BH₂⁶⁺ as an equilateral triangle: a two-sided bound from Temple's inequality, with the next level bounded by Sturmians

An electron moves around these fixed nuclei, with positions (x, y, z) in bohr:
  1: charge 5 at (0.007, 0, 0)
  2: charge 1 at (−0.426, 0.25, 0)
  3: charge 1 at (−0.426, −0.25, 0)
E is the ground-state energy. In atomic units, without the constant repulsion between the nuclei, H = −∇²/2 + V, where V is the sum over the nuclei of −(charge)/(distance from the nucleus). Write Δ for ∇².
A variational calculation with many Gaussians gives E ≈ −16.532 (computed). It guides the search, but the proof does not rely on it. The task is to bound E from both sides, without a basis set. Proved bounds are rounded outwards at each step, and the window comes from the printed bounds.

Let E₁ be the next level among states that are even in y and z, as the lowest one is. On these states (H − E)(H − E₁) ≥ 0, as no level lies between. For a trial state with mean ⟨H⟩ < E₁ and variance σ² = ⟨H²⟩ − ⟨H⟩², that gives
  ⟨H⟩ − σ²/(E₁ − ⟨H⟩) ≤ E ≤ ⟨H⟩ (Temple's inequality).
E₁ may be replaced by a proved lower bound that is still above ⟨H⟩, but not by a variational estimate, which is too high. So first bound E₁ from below.

Let T = (k² − ∇²)/2. By the Birman–Schwinger principle, H has as many levels below −k²/2 as −kT⁻¹V has eigenvalues above k. For one nucleus of charge Z, that operator's eigenvalues are Z/n, and its eigenfunctions are the Sturmians of shell n, which are hydrogen-like orbitals that all have the exponent k. Keep the shells n ≤ N on each nucleus, and raise its other eigenvalues to Z/(N + 1). In the inner product ⟨f|T|g⟩, that gives
  −kT⁻¹V ≤ C + F,
where the number C is the sum of Z/(N + 1) over the nuclei, and F is the sum of Z(1/n − 1/(N + 1)) times the projection on each shell that is kept. F has finite rank, so its eigenvalues are those of a small matrix of the Sturmians' overlaps. These are polynomials times exponentials, such as (1 + kR) exp(−kR) for two 1s Sturmians a distance R apart. If C plus F's second largest eigenvalue on these states is at most k, then E₁ ≥ −k²/2. Each step tries one more shell on each group of nuclei, up to N = 3, and keeps the best if it gains enough. Here are the smallest such k, rounded up, as shells are added, where N is listed for the groups of nuclei {1} and {2, 3}:
  N | size of the matrix | C | k | F's two largest eigenvalues | −k²/2, rounded down
  1, 1 | 2 | 3.500 | 4 | 2.706, 0.497 | −8.0
  2, 1 | 4 | 2.667 | 3.88 | 3.551, 1.211 | −7.6
  1, 2 | 5 | 3.167 | 3.87 | 2.957, 0.698 | −7.5 (kept)
  2, 2 | 7 | 2.333 | 3.72 | 3.816, 1.380 | −7.0 (kept)
  1, 3 | 11 | 3.000 | 3.84 | 3.103, 0.834 | −7.4
One more step, not shown, raises the bound by less than 5% of its distance from the computed E, so it is not kept. At k = 3.72, the condition was verified in interval arithmetic, which proves E₁ ≥ −7.

Terms that are alike share a coefficient, and are written as sums:
  Σ is over all the nuclei
  Σ_A is over nucleus 1
  Σ_B is over nuclei 2 and 3
  Σ_K is over the pairs (1, 2) and (1, 3), 0.50 apart
Inside a sum, a is the electron's distance from the first nucleus and b from the second. So |∇a| = 1 and Δa = 2/a, and c = ∇a·∇b is the cosine of the angle between the directions to the two nuclei. Also r² = x² + y² + z².

Now take ψ = P, with P a combination of Slater-like functions, so that Hψ = VP − ΔP/2. The variance is the mean square of Hψ/ψ − ⟨H⟩, the deviation of the local energy. The tables of regions show where that is large, but do not steer the search. Each round scans a fixed list of functions, with exponents and constants sized from the variational calculation, skipping any that are nearly combinations of those in use. Of the candidates that do not raise ⟨H⟩ too far, it keeps the one that gives the least σ². The others shown are sampled afterwards, favouring a low σ² or ⟨H⟩ but leaving out near-ties with the one kept. These rounds are only computed, and the last state is then treated rigorously.

Using the computed E, draw an exponent at random near 0.9√(−2E), and round it. Start with equal orbitals on all the nuclei, P = Σ(exp(−5.4a)).
Then ⟨H⟩ ≈ −11.7 and σ² ≈ 240. Temple's correction is about 240/4.7 ≈ 51.

Round 1. The variance comes from these regions:
  region | probability | share of σ² | mean deviation there
  within 0.2 of nucleus 1 | 11% | 6% | −11
  within 0.2 of nucleus 2 or 3 | 23% | 86% | 16
  in between | 59% | 7% | −4
  over 0.5 from every nucleus | 7% | 1% | −4.0
Some of the candidates have these Laplacians:
  f = Σ_A(exp(−10a)), Δf = Σ_A((100 − 20/a) exp(−10a)).
  f = Σ_K((b² − a²) exp(−10b)), Δf = Σ_K((20a²/b − 60b − 100a² + 40ac + 100b²) exp(−10b)).
  f = Σ_K(exp(−5.4a)/(1 + b)), Δf = Σ_K((−10.8/(a(1 + b)) + 29.16/(1 + b) − 2/(b(1 + b)²) + 10.8c/(1 + b)² + 2/(1 + b)³) exp(−5.4a)).
  f = Σ_K(exp(−2.7a − 2.7b)/(a + b)), Δf = Σ_K((−5.4/(a(a + b)) − 5.4/(b(a + b)) + 14.58(1 + c)/(a + b) − 2/(a(a + b)²) − 2/(b(a + b)²) + 10.8(1 + c)/(a + b)² + 4(1 + c)/(a + b)³) exp(−2.7a − 2.7b)).
  f = Σ_B(exp(−5.4a)), Δf = Σ_B((29.16 − 10.8/a) exp(−5.4a)).
  f = Σ_K(exp(−5.4a)/(0.3 + b)), Δf = Σ_K((−10.8/(a(0.3 + b)) + 29.16/(0.3 + b) − 2/(b(0.3 + b)²) + 10.8c/(0.3 + b)² + 2/(0.3 + b)³) exp(−5.4a)).
With the coefficients that minimize σ² for each of the 90 candidates, the results include:
  function | its coefficient | ⟨H⟩ | σ²
  Σ_A(exp(−10a)) | 0.37 | −12.23 | 227
  Σ_K((b² − a²) exp(−10b)) | 2.2 | −13.66 | 56.3
  Σ_K(exp(−5.4a)/(1 + b)) | 24 | −16.42 | 6.42
  Σ_K(exp(−2.7a − 2.7b)/(a + b)) | 5.0 | −12.80 | 165
  Σ_B(exp(−5.4a)) | −0.97 | −16.44 | 4.79
  Σ_K(exp(−5.4a)/(0.3 + b)) | 44 | −16.16 | 16.4
Keep Σ_B(exp(−5.4a)). Rounded, P = Σ(exp(−5.4a)) − 0.97 Σ_B(exp(−5.4a)).
Then ⟨H⟩ ≈ −16.44 and σ² ≈ 4.8. Temple's correction is about 4.8/9.4 ≈ 0.51.

Round 2. The variance comes from these regions:
  region | probability | share of σ² | mean deviation there
  within 0.2 of nucleus 1 | 35% | 71% | 1.3
  within 0.2 of nucleus 2 or 3 | 3% | 8% | −2.1
  in between | 55% | 21% | −0.8
  over 0.5 from every nucleus | 7% | under 0.5% | 0.12
Some of the candidates have these Laplacians:
  f = exp(−10√(0.2 + r²)), Δf = (100r²/(0.2 + r²) + 10r²/((0.2 + r²)√(0.2 + r²)) − 30/√(0.2 + r²)) exp(−10√(0.2 + r²)).
  f = Σ_K(exp(−4.32a − 1.08b)), Δf = Σ_K((−8.64/a − 2.16/b + 1.1664(17 + 8c)) exp(−4.32a − 1.08b)).
  f = Σ_K((a − b)² exp(−2.7a − 2.7b)), Δf = Σ_K((4(a − b)/a − 5.4(a − b)²/a − 4(a − b)/b − 5.4(a − b)²/b + 4(1 − c) + 14.58(1 + c)(a − b)²) exp(−2.7a − 2.7b)).
  f = y² exp(−5.4√(0.2 + r²))/(0.2 + r²), Δf = (2/(0.2 + r²) − 37.8y²/((0.2 + r²)√(0.2 + r²)) − 14y²/(0.2 + r²)² + 29.16r²y²/(0.2 + r²)² + 27r²y²/((0.2 + r²)²√(0.2 + r²)) + 8r²y²/(0.2 + r²)³) exp(−5.4√(0.2 + r²)).
  f = x² exp(−10√(0.05 + r²)), Δf = (2 + 100r²x²/(0.05 + r²) + 10r²x²/((0.05 + r²)√(0.05 + r²)) − 70x²/√(0.05 + r²)) exp(−10√(0.05 + r²)).
With the coefficients that minimize σ² for each of the 88 candidates, the results include:
  function | its coefficient | ⟨H⟩ | σ²
  exp(−10√(0.2 + r²)) | 6.2 | −16.4532 | 1.56
  Σ_K(exp(−4.32a − 1.08b)) | 0.48 | −16.5285 | 0.123
  Σ_K((a − b)² exp(−2.7a − 2.7b)) | −0.94 | −16.5268 | 0.379
  y² exp(−5.4√(0.2 + r²))/(0.2 + r²) | 0.46 | −16.4458 | 4.58
  x² exp(−10√(0.05 + r²)) | 6.7 | −16.4534 | 4.10
Keep Σ_K(exp(−4.32a − 1.08b)). Rounded, P = Σ(exp(−5.4a)) − 0.97 Σ_B(exp(−5.4a)) + 0.5 Σ_K(exp(−4.32a − 1.08b)).
Then ⟨H⟩ ≈ −16.529 and σ² ≈ 0.13. Temple's correction is about 0.13/9.5 ≈ 0.014.
One more round finds a smaller σ², but it is below the search's preset floor on σ², so that state is not kept, and the search stops.

For the last state kept, integration with interval arithmetic on boxes, with separate bounds at the nuclei and far away, gives −16.5299 ≤ ⟨H⟩ ≤ −16.5277 and σ² ≤ 0.127. Temple's correction is at most 0.127/9.52 ≤ 0.0134, which proves −16.5433 ≤ E ≤ −16.5277, a window of 0.016.